Certified correlations of the spin-½ Heisenberg J₁–J₄ chain

Each site n ∈ ℤ has a spin Sₙ of length ½ (ħ = 1), and

H = Σₙ [Sₙ·Sₙ₊₁ + 0.5 Sₙ·Sₙ₊₄].

Bound the mean of O = Sₙ·Sₙ₊₂, averaged over n, in every ground state, and then other correlations.

Bounds, including those on probabilities, are rounded outwards (lower ones down, upper ones up). Widths and probabilities come from the printed bounds.

The spectrum of O runs from −0.75 to 0.25. A matrix-product state of bond dimension χ = 48 has energy at most U = −0.4639 per site. A ground state of H is a trial state for H + tΣₙO, so if that operator's energy is at least L(t), then t⟨O⟩ ≥ L(t) − U.

For t = 1, that operator is the sum of the translates of

K = 0.285 S₁·S₂ + 0.215 S₂·S₃ + 0.215 S₃·S₄ + 0.285 S₄·S₅ + 0.5 S₁·S₅ + 0.415 S₁·S₃ + 0.17 S₂·S₄ + 0.415 S₃·S₅.

The sectors of K begin at −0.6391 for total spin ½, −0.268 for 3/2 and 0.625 for 5/2. So ⟨O⟩ ≥ (−0.640 + 0.4639)/1 ≥ −0.177.

For t = −2, take

K = 0.05 S₁·S₂ + 0.45 S₂·S₃ + 0.45 S₃·S₄ + 0.05 S₄·S₅ + 0.5 S₁·S₅ − 1.05 S₁·S₃ + 0.1 S₂·S₄ − 1.05 S₃·S₅.

The sectors of K begin at −0.814 for total spin ½, −0.599 for 3/2 and −0.125 for 5/2. So ⟨O⟩ ≤ (−0.814 + 0.4639)/(−2) ≤ 0.176.

Averaged over translations, any state's density matrix on S₁…S₉ has equal marginals on its first and last eight spins. Minimizing the energy over all such matrices, at round values of t picked with hindsight from the optimization below, gives:

t | L(t) | ⟨O⟩
−2 | −0.795 | ≤ 0.166
−1 | −0.587 | ≤ 0.124
−0.5 | −0.537 | ≤ 0.147
0.2 | −0.4852 | ≥ −0.107
0.5 | −0.480 | ≥ −0.033
1 | −0.520 | ≥ −0.057

With t optimized for each side, and shown rounded, the interval closes as follows. Each row rests on separate certificates, which are not printed. Widths are fractions of the operator's spectral range.

cluster | L(0) | best t (lower, upper) | ⟨O⟩ | width | time
S₁…S₅ | −0.589 | 1.089, −1.65 | −0.173 to 0.165 | 34% | 0.04 s
S₁…S₆ | −0.552 | 0.80, −1.22 | −0.151 to 0.156 | 31% | 0.05 s
S₁…S₇ | −0.549 | 1.127, −0.84 | −0.088 to 0.132 | 22% | 0.07 s
S₁…S₈ | −0.549 | 1.165, −0.844 | −0.083 to 0.123 | 21% | 0.1 s
S₁…S₉ | −0.499 | 0.55, −0.85 | −0.031 to 0.121 | 15% | 0.4 s

Without any U, S₁…S₉ allows −0.468 to 0.25; with U = −0.187 (χ = 1), −0.303 to 0.25; with U = −0.393 (χ = 2), −0.126 to 0.194; with U = −0.423 (χ = 4), −0.090 to 0.164; with U = −0.454 (χ = 8), −0.047 to 0.132.

The same method bounds other means. The last two columns, from the density matrix that gives L(0) and from the trial state, are uncertified.

operator | spectral range | proved on S₁…S₉ | width | at L(0) | trial state
Sₙ·Sₙ₊₁ | 1 | −0.396 to −0.256 | 14% | −0.355 | −0.346
Sₙ·Sₙ₊₄ | 1 | −0.415 to −0.136 | 28% | −0.287 | −0.236
Sₙ·Sₙ₊₂ | 1 | −0.031 to 0.121 | 15% | 0.074 | 0.059
Sₙ·Sₙ₊₃ | 1 | −0.016 to 0.184 | 20% | 0.073 | 0.071
Sₙ·Sₙ₊₅ | 1 | 0.085 to 0.25 | 17% | 0.240 | 0.153
Sₙ·Sₙ₊₆ | 1 | −0.384 to 0.047 | 43% | −0.287 | −0.094
Sₙ·Sₙ₊₇ | 1 | −0.268 to 0.194 | 46% | 0.073 | 0.007

These averages over n have consequences. The spins Sₙ and Sₙ₊₁ are entangled for at least some n, as −0.256 < −0.25, the limit for separable states, and form a singlet with mean probability 50.6 to 64.6%. The signs of ⟨Sₙ·Sₙ₊₂⟩, ⟨Sₙ·Sₙ₊₃⟩, ⟨Sₙ·Sₙ₊₆⟩ and ⟨Sₙ·Sₙ₊₇⟩ stay open.